The lowest band of a two-dimensional electron in a reversing magnetic field

H = −∂²/∂x² + (−i∂/∂y − A(x))² + V(x) acts in the continuum plane. The field B = A′ is −2 for x < 0, −0.5 for 0 < x < 1 and 1 for x > 1, and A(0) = 0. V is −0.5 for 0 < x < 1, and otherwise 0. Enclose E, the bottom of the spectrum.

Bounds are rounded outwards (lower ones down, upper ones up), and the least values of G and the parabolas' minima are rounded down. Gaps come from the printed numbers.

Here A = −2x, −½x and x − 1.5 in turn. For ψ = e^(iky)f(x), the potential for f is (A − k)² + V, with lowest level E(k). The commutator of the two velocities gives H ≥ −B + V ≥ −1. Dropping the field altogether gives −0.054.

From above, take f = 21 + 8x − 4x² on −1.5 < x < 3.5, and 0 elsewhere.
x | ∫f² | ∫f′² | ∫Af² | ∫A²f²
−1.5 to 0 | 1359/5 | 312 | 4563/20 | 10287/35
0 to 1 | 8423/15 | 64/3 | −8891/60 | 21191/420
1 to 3.5 | 2500/3 | 1000/3 | 1875/8 | 16875/56
The best k is ⟨A⟩ ≈ 0.1886, with energy 0.4000 + 0.3874 − 0.0356 − 0.1685 (the last from V), so E ≤ 0.584.

At k = 0, for any continuous F, expanding ∫(f′ + Ff)² ≥ 0 bounds E(k) by the least of G = F′ − F² + A² + V.
x | F | G | least
below −0.5 | −0.68 + 1.6x | 1.1376 + 2.176x + 1.44x² | 0.315
−0.5 to −0.25 | −0.72 + 1.52x | 1.0016 + 2.1888x + 1.6896x² | 0.329
−0.25 to 0 | −0.78 + 1.28x | 0.6716 + 1.9968x + 2.3616x² | 0.320
0 to 0.25 | −0.78 + 1.44x | 0.3316 + 2.2464x − 1.8236x² | 0.331
0.25 to 0.5 | −0.67 + x | 0.0511 + 1.34x − 0.75x² | 0.339
0.5 to 0.75 | −0.57 + 0.8x | −0.0249 + 0.912x − 0.39x² | 0.333
0.75 to 1 | −0.48 + 0.68x | −0.0504 + 0.6528x − 0.2124x² | 0.319
1 to 1.25 | −0.12 + 0.32x | 2.5556 − 2.9232x + 0.8976x² | 0.304
1.25 to 1.5 | −0.32 + 0.48x | 2.6276 − 2.6928x + 0.7696x² | 0.320
1.5 to 1.75 | −0.38 + 0.52x | 2.6256 − 2.6048x + 0.7296x² | 0.301
1.75 to 2 | −0.38 + 0.52x | 2.6256 − 2.6048x + 0.7296x² | 0.300
2 to 2.25 | −0.38 + 0.52x | 2.6256 − 2.6048x + 0.7296x² | 0.334
2.25 to 2.5 | −0.11 + 0.4x | 2.6379 − 2.912x + 0.84x² | 0.338
above 2.5 | −1.61 + x | 0.6579 + 0.22x | 1.207
So E(0) ≥ 0.300, against an uncertified estimate of 0.437.

Outside −4.5 ≤ k ≤ 4, |A − k| ≥ 4 for 0 ≤ x ≤ 1. Any zero of A − k then has 2.5 magnetic lengths of uniform field on each side. Cut out with Neumann ends, that oscillator starts above 0.98|B|, and the potential is higher everywhere else, so E(k) ≥ 0.98. In between, E(k) − k² is a minimum of functions linear in k, so it's concave and lies above its chords. Fine step potentials bound E(k) at each node:
k | E(k) ≥ | parabola below E back to the last node (rounded) | its minimum
−4.5 | 19.061 | – | –
−1 | 1.291 | k² + 0.4229k + 0.7139 | 1.291 at −1
−0.2 | 0.473 | k² + 0.1775k + 0.4685 | 0.473 at −0.2
0 | 0.437 | k² + 0.0200k + 0.4370 | 0.436 at −0.01
0.3 | 0.491 | k² − 0.1200k + 0.4370 | 0.433 at 0.06
1 | 0.886 | k² − 0.7357k + 0.6217 | 0.486 at 0.37
1.7 | 0.996 | k² − 2.5429k + 2.4289 | 0.812 at 1.27
2.5 | 0.999 | k² − 4.1963k + 5.2396 | 0.837 at 2.10
4 | 0.999 | k² − 6.5000k + 10.9990 | 0.436 at 3.25
The weakest stretch, 0 to 0.3, gives E ≥ 0.433.

Finite elements at k = 0.018 give E ≤ 0.436876. Adding nodes where the bound is weakest, with each E(k) bounded to five places:
nodes | weakest k | lower | gap/max abs(B) | seconds
2 | 0.81 | −9.2 | 4.8 | 0.9
4 | −0.10 | −0.32 | 0.38 | 1
7 | −0.18 | 0.404 | 0.016 | 2
11 | 0.02 | 0.436811 | 3.3e-5 | 3
With 11 nodes, the parabolas stay above the unrounded upper bound outside [0, 0.06], so any minimizing k lies there.

At k = 0.018, ⟨x⟩ ≈ 0.91, ⟨(A − k)²⟩ ≈ 0.234 and E″ ≈ 1.5, and the regions hold 0.1228, 0.4413 and 0.4359 of the state (uncertified). The band dips at least 0.563 below the bulk Landau level 1.